Delsarte–Yudin bounds for 43 particles on the sphere S⁷ with the attractive–repulsive power law r⁴ − 2r³

N = 43 classical particles lie on the unit sphere in ℝ⁸, and r is the chord between two. The energy E sums r⁴ − 2r³ over all 903 pairs, and E₀ is its minimum. Particles may coincide.

Bounds are rounded outwards (lower ones down, upper ones up) after allowing for numerical error, which can move even a round value. Gaps and the slack on the trial come from the printed bounds, and shares of the slack are rounded so that they add up.

Write r⁴ − 2r³ as f(t), with t = x·y = 1 − r²/2. The zonal polynomials of S⁷ are P₁ = t, P₂ = (8t² − 1)/7, P₃ = (10t³ − 3t)/7, P₄ = (40t⁴ − 20t² + 1)/21, P₅ = (56t⁵ − 40t³ + 5t)/21, … By the addition theorem, each structure factor S_k = 1 + (2/43) Σ_pairs P_k(t) is a sum of squares. For h = Σ c_k P_k,
E = 924.5 c₀ − 21.5 h(1) + Σ_pairs (f − h) + 21.5 Σ_(k≥1) c_k S_k,
so E₀ ≥ 924.5 c₀ − 21.5 h(1) if h ≤ f and c₁, c₂, … ≥ 0. Numerically f = −1.43 + 0.369 P₁ + 1.57 P₂ − 0.294 P₃ − 0.101 P₄ − 0.0460 P₅ − 0.0246 P₆ + … The negative P₃ term rules out h = f.

Linear programs find h, and interval arithmetic proves h ≤ f. The dual optimum (uncertified) gives a particle w partners at each contact point t, and its first negative S_k shows the least degree worth trying next.
degree | t (w) with w ≥ 0.01 | f(t) | lower bound | next S_k ≤ −0.002 (k ≤ 14) | seconds
1 | −0.024 (42) | −1.667 | −1506 | S₂ = −5.0 | 0.06
2 | −0.125 (38.2), 1 (3.8) | −1.688, 0 | −1386.76 | – | 0.05

The best of 300 descents puts the particles on 9 sites, to within r = 0.02: 7 sites holding 5 and 2 sites holding 4. Pairs of sites lie at t = −1/8 (×36). Its S_k start 0.041, 0.041, 6.8, 6.1, 3.8, 4.4. Its verified energy gives −1386.76 ≤ E₀ ≤ −1385.43. Random positions average −1289.30, so the correlation energy (the amount that the upper bound saves) is 96.13. Relative to the correlation energy, the gap is 125% at degree 1 and 1.4% at 2.

A short certificate is exactly
h = −1.5001 + 0.333 P₁ + 1.167 P₂,
with h ≤ f proved on 17 subintervals. It has h(1) = −0.0001 against f(1) = 0, so E₀ ≥ −1386.85. Its slack on the trial is 1.42. From unrounded values, the S_k supply 93.6% of that, including S₁ (20.8%) and S₂ (72.8%). The table shares out the rest, assigning the trial's pairs to the nearest local minimum of f − h.
t | P₁, P₂ | f | h | pairs | share of slack
−0.125 | −0.125, −0.125 | −1.6875 | −1.6876 | 821 | 5.8%
1 | 1, 1 | 0 | −0.0001 | 82 | 0.6%

The same h gives E₀ ≥ −0.75005N² + 0.00005N for every N.
N | lower | trial's sites × occupancy | upper
41 | −1260.84 | 5×5 + 4×4 | −1258.87
42 | −1323.09 | 6×5 + 3×4 | −1321.31
43 | −1386.85 | 7×5 + 2×4 | −1385.43
44 | −1452.095 | 8×5 + 1×4 | −1451.249
45 | −1518.8490 | 9×5 | −1518.7499

Must particles come close? If all pairs have r ≥ r₀, h ≤ f is only needed there, and degree 14 gives E ≥ −1386.47 for r₀ = 0.05, E ≥ −1385.68 for r₀ = 0.1 and E ≥ −1382.96 for r₀ = 0.2. The last exceeds the upper bound, so every ground state has a pair with r < 0.2.